Quantum Max Cut on a graph with 9 vertices and 13 edges

On 9 qubits, hᵢⱼ = (1 − SWAPᵢⱼ)/2 projects on a singlet. Bound the top eigenvalue λ of Σ hᵢⱼ over the 13 edges 1–2, 1–8, 2–3, 2–5, 3–4, 3–8, 4–5, 5–6, 6–7, 6–9, 7–8, 7–9, 8–9.

Bounds are rounded outwards (lower ones down, upper ones up). Percentages come from the printed bounds, and the share of λ that the matching achieves is rounded down.

Any state's score bounds λ from below. A maximum cut, {1,3,5,7,9} | {2,4,6,8}, misses 7–9, and scores 12/2 as a product state. Singlets on the matching 2–5, 3–4, 6–9, 7–8 leave 1/4 on the other edges, and score 4 + 9/4 = 6.25.

From above, a star of d edges has Σh ≤ (d+1)/2, so the positive parts of 2⟨h⟩ − 1 form a fractional matching. Its dual, yᵢ + yⱼ ≥ 1 with y = 1/2 on every vertex, gives λ ≤ (13 + 4.5)/2 = 8.75.

Squares of Hermitian operators are nonnegative, and expand by h² = h and {hᵢⱼ, hᵢₖ} = (hᵢⱼ + hᵢₖ − hⱼₖ)/2.
  (9 − 6h₁₂ − 4h₂₃ − 3h₂₅)² = 81 − 51h₁₂ − 38h₂₃ − 30h₂₅ − 12h₁₃ − 9h₁₅ − 6h₃₅, weight 6
  (9 − 4h₂₃ − 6h₃₄ − 3h₃₈)² = 81 − 38h₂₃ − 51h₃₄ − 30h₃₈ − 12h₂₄ − 6h₂₈ − 9h₄₈, weight 2
  (4 − 3h₃₄ − 2h₄₅)² = 16 − 12h₃₄ − 9h₄₅ − 3h₃₅, weight 16
  (8 − 3h₂₅ − 4h₄₅ − 5h₅₆)² = 64 − 25.5h₂₅ − 32h₄₅ − 37.5h₅₆ − 6h₂₄ − 7.5h₂₆ − 10h₄₆, weight 5
  (8 − 5h₅₆ − 4(h₆₇ + h₆₉))² = 64 − 35h₅₆ − 30(h₆₇ + h₆₉) − 10(h₅₇ + h₅₉) − 8h₇₉, weight 3
  (9 − 4(h₁₈ + h₇₈ + h₈₉) − 3h₃₈)² = 81 − 34(h₁₈ + h₇₈ + h₈₉) − 27h₃₈ − 6(h₁₃ + h₃₇ + h₃₉) − 8(h₁₇ + h₁₉ + h₇₉), weight 9
  (3 − 2(h₆₇ + h₆₉ + h₇₉))² = 9 − 6(h₆₇ + h₆₉ + h₇₉), weight 36
The weighted sum is ≥ 0, with constant 6×81 + 2×81 + 16×16 + 5×64 + 3×64 + 9×81 + 36×9 = 2469. Dropping non-edges, each coefficient of −h should reach 306:
  1–2: 6×51 = 306
  1–8: 9×34 = 306
  2–3: 6×38 + 2×38 = 304, short by 2
  2–5: 6×30 + 5×25.5 = 307.5
  3–4: 2×51 + 16×12 = 294, short by 12
  3–8: 2×30 + 9×27 = 303, short by 3
  4–5: 16×9 + 5×32 = 304, short by 2
  5–6: 5×37.5 + 3×35 = 292.5, short by 13.5
  6–7, 6–9: 3×30 + 36×6 = 306
  7–8, 8–9: 9×34 = 306
  7–9: 3×8 + 9×8 + 36×6 = 312
Since h ≤ 1, λ ≤ (2469 + 32.5)/306 < 8.1749.

Diagonalization certifies 7.72002 ≤ λ ≤ 7.72003. Measured from the lower end, the stars are 13% off and these squares 5.9%. At level k of a hierarchy, a semidefinite program finds the best sum of squares of degree-k polynomials in Paulis or swaps:
  Pauli level 1 (29 moments): λ ≤ 11.5001, 49% off
  swap level 1 (281 moments): λ ≤ 7.8212, 1.3% off
  Pauli level 2 (281 moments, 0.2 s): λ ≤ 7.7525, 0.42% off
  swap level 1 plus products of two edges (733 moments, 0.8 s): λ ≤ 7.72003, <0.001% off

Uncertified ⟨h⟩ at swap level 1 (in brackets, the top eigenstate), for one edge of each symmetry class: 0.72 (0.69) on 1–2, 0.64 (0.62) on 1–8, 0.62 (0.64) on 2–3, 0.61 (0.62) on 2–5, 0.74 (0.71) on 3–4, 0.56 (0.55) on 3–8, 0.69 (0.72) on 4–5, 0.62 (0.54) on 5–6, 0.63 (0.70) on 6–7, 0.59 (0.63) on 7–8, 0.18 (0.00) on 7–9. The relaxation puts 12.086 on the 36 pairs within {1…9}, where a total spin ≥ 1/2 allows (9 − 1)(9 + 3)/8 = 12. That constraint alone gives 7.8053, closing 16% of the gap.

Total spin 9/2 scores 0. For each lower total spin S, the top eigenvalue, and its bound from swap level 1 with ⟨hS²⟩ = S(S+1)⟨h⟩ imposed:
  S = 7/2, irrep [8,1], dimension 9 − 1 = 8: 2.902; bound 2.902
  S = 5/2, irrep [7,2], dimension 36 − 9 = 27: 5.275; bound 5.381
  S = 3/2, irrep [6,3], dimension 84 − 36 = 48: 6.824; bound 6.980
  S = 1/2, irrep [5,4], dimension 126 − 84 = 42: 7.720; bound 7.802
Only S = 1/2 has a bound reaching λ.

By the printed squares alone, the matching achieves 6.25/8.1749 ≥ 76.4% of λ.